Free energy of the three-state Potts ferromagnet on the stacked Lieb lattice

The infinite stacked Lieb lattice has sites A, B and C in each cell (x,y,z). The bonds are A–A(0,0,1), A–B, A–B(−1,0,0), A–C, A–C(0,−1,0), B–B(0,0,1), C–C(0,0,1) and their translates, where a bare letter means cell 0. Each site has one of the colours a, b, c, and δᵢⱼ is 1 for equal colours and 0 otherwise. The Boltzmann weight has a factor (5/3)^δᵢⱼ for each bond. Z sums these weights on a box of N sites with free boundaries. Bound p = lim (ln Z)/N, which is −βf per site.

Bounds are rounded outwards (lower ones down, upper ones up). Gaps and percentages come from the printed numbers.

The best product state found is uniform. By Gibbs–Bogoliubov, p is at least any state's entropy plus its mean log weight, here ln 3 + (7/9) ln(5/3), so p ≥ 1.4959.

Order the sites by z, then y, then x, then letter, and write the weight as a product of one factor W per site, which depends on that site and on a few earlier ones, its shield. Summing over the last site turns its W into a number R(shield), and so on backwards, so each site multiplies Z by between min R and max R. Moving a positive factor from some sites in one W to their translates in another leaves p unchanged, and can make R more even. Each site is numbered 0, and its shield 1, 2, … is the first k of its list, but always includes those before the semicolon, with which it interacts.
A: B(−1,0,0), C(0,−1,0), A(0,0,−1); C(0,0,−1), B(0,0,−1), C(1,−1,0), A(0,1,−1), A(1,0,−1)
B: A, B(0,0,−1); C(1,−1,0), A(1,0,−1), C(1,0,−1), B(1,0,−1), C(2,−1,0), A(1,1,−1)
C: A, C(0,0,−1); A(0,1,−1), B(0,1,−1), C(0,1,−1), B(−1,1,−1), C(−1,0,0), A(1,1,−1)
Shield states are listed up to permuting the colours.

With nothing moved, only the sites that interact with site 0 matter.
A: W = (5/3)^(δ₀₁ + δ₀₂ + δ₀₃), so R(aaa) = 125/27 + 2 = 179/27, R(aab) = R(aba) = R(abb) = 25/9 + 5/3 + 1 = 49/9, R(abc) = 3×5/3 = 5.
B: W = (5/3)^(δ₀₁ + δ₀₂), so R(aa) = 25/9 + 2 = 43/9, R(ab) = 2×5/3 + 1 = 13/3.
C: W = (5/3)^(δ₀₁ + δ₀₂), so R(aa) = 25/9 + 2 = 43/9, R(ab) = 2×5/3 + 1 = 13/3.
Hence 5 × 13/3 × 13/3 ≤ e^(3p) ≤ 179/27 × 43/9 × 43/9, and 1.514 ≤ p ≤ 1.674.

At k = 3, move factors from 1,2 of A to 0,3 of B and 2,3 of A to 0,3 of C.
A: W = (5/3)^(δ₀₁ + δ₀₂ + δ₀₃) · (9/10)^(δ₁₂ + δ₂₃), so R(aaa) = 15/4 + 2×81/100 = 537/100, R(aab) = R(abb) = 5/2 + 3/2 + 9/10 = 49/10, R(aba) = 25/9 + 5/3 + 1 = 49/9, R(abc) = 3×5/3 = 5.
B: W = (5/3)^(δ₀₁ + δ₀₂) · (10/9)^δ₀₃, so R(aaa) = 250/81 + 2 = 412/81, R(aab) = 25/9 + 10/9 + 1 = 44/9, R(aba) = R(abb) = 50/27 + 5/3 + 1 = 122/27, R(abc) = 2×5/3 + 10/9 = 40/9.
C: W = (5/3)^(δ₀₁ + δ₀₂) · (10/9)^δ₀₃, so R(aaa) = 250/81 + 2 = 412/81, R(aab) = 25/9 + 10/9 + 1 = 44/9, R(aba) = R(abb) = 50/27 + 5/3 + 1 = 122/27, R(abc) = 2×5/3 + 10/9 = 40/9.
Hence 49/10 × 40/9 × 40/9 ≤ e^(3p) ≤ 49/9 × 412/81 × 412/81, and 1.524 ≤ p ≤ 1.650.

At k = 4, move factors from 1,2 of A to 0,3 of B; 1,3 of A to 0,4 of B; 2,3 of A to 0,3 of C; 3,4 of A to 1,0 of C; 1,2 of C to 0,4 of A and 2,3 of C to 2,0 of A.
A: W = (5/3)^(δ₀₁ + δ₀₂ + δ₀₃) · (10/11)^(δ₁₂ + δ₁₃) · (9/10)^(−δ₀₄ + δ₂₃) · (49/50)^δ₃₄ · (46/45)^δ₀₂, so R(aaaa) = 5.291, R(aaab) = 5.090, R(aaba) = 2.868 + 1.515 + 0.909 = 5.292, R(aabb) = 5.070, R(aabc) = 5.107, R(abaa) = 5.158, R(abab) = 5.155, R(abac) = 5.084, R(abba) = 5.122, R(abbb) = 5.135, R(abbc) = 1.500 + 2.556 + 1 = 5.056, R(abca) = 5.222, R(abcb) = 5.226, R(abcc) = 5.118.
B: W = (5/3)^(δ₀₁ + δ₀₂) · (11/10)^(δ₀₃ + δ₀₄), so R(aaaa) = 121/36 + 2 = 193/36, R(aaab) = R(aaba) = 232/45, R(aabb) = 4489/900, R(aabc) = 224/45, R(abaa) = R(abbb) = 281/60, R(abab) = R(abba) = 14/3, R(abcc) = 2×5/3 + 121/100 = 1363/300, and otherwise R = 23/5.
C: W = (5/3)^(δ₀₁ + δ₀₂) · (10/9)^(δ₀₃ − δ₁₂) · (50/49)^δ₀₁ · (45/46)^δ₂₃, so R(aaaa) = R(aaab) = 2.7728 + 2×0.8804 ≈ 4.534, R(aaba) = R(aabb) = R(aabc) = 2.551 + 1 + 0.900 = 4.451, R(abaa) = R(abab) = R(abac) = 1.8896 + 1.6667 + 1 ≈ 4.556, R(abba) = R(abbb) = R(abbc) = 1.664 + 1.812 + 0.978 = 4.454, R(abca) = R(abcb) = R(abcc) = 1.70068 + 1.66667 + 1.11111 ≈ 4.478.
Hence, rounding outwards, 5.055 × 1363/300 × 4.451 ≤ e^(3p) ≤ 5.293 × 193/36 × 4.557, and 1.542 ≤ p ≤ 1.621.

Next, arbitrary moved factors are optimized for each side separately, the lower one by a local search. The upper bound is then the Markov entropy decomposition, which replaces the entropy per site by that of a site given its shield. Gaps are relative to Δ = p − 1.4959, the gain over uniformly random states, which is 0.0761 at the midpoint of the best bounds.
k | shield states | p ≥ | p ≤ | gap/Δ | time
2 | 9 | 1.514 | 1.674 | 210% | 0.07 s
3 | 15 | 1.529 | 1.636 | 141% | 0.08 s
4 | 42 | 1.547 | 1.611 | 84% | 0.1 s
5 | 123 | 1.558 | 1.588 | 39% | 0.2 s
6 | 366 | 1.562 | 1.583 | 28% | 0.2 s
7 | 1,095 | 1.564 | 1.582 | 24% | 0.5 s
8 | 3,282 | 1.565 | 1.579 | 18% | 2 s

Adding B(0,0,−1) for A, C(1,0,−1) for B and C(0,1,−1) for C at k = 5 divides the gap by 2.1, while adding A(0,1,−1) for A, C(2,−1,0) for B and C(−1,0,0) for C at k = 7 removes 14% of it. The Bethe approximation, 1.5668, is not excluded by the bounds. At k = 6, the upper bound is 1.674 with nothing moved, no better with one-site factors, 1.586 with pairs and 1.583 with triples, as with all factors.

The local distribution that attains the k = 8 upper bound has, uncertified, ⟨δᵢⱼ⟩ = 0.499, against 0.333 in the product state. With the weight (5/3)^(δᵢⱼ) changed to w^(δᵢⱼ), the bounds on p are these.
w | product state ≥ | k = 6 ≥ | k = 6 ≤
6/5 | 1.240 | 1.24903 | 1.24961
4/3 | 1.322 | 1.3437 | 1.3464
3/2 | 1.413 | 1.4563 | 1.4649
5/3 | 1.495 | 1.562 | 1.583
2 | 1.727 | 1.765 | 1.825
5/2 | 2.177 | 2.184 | 2.213
4 | 3.239 | 3.2404 | 3.2423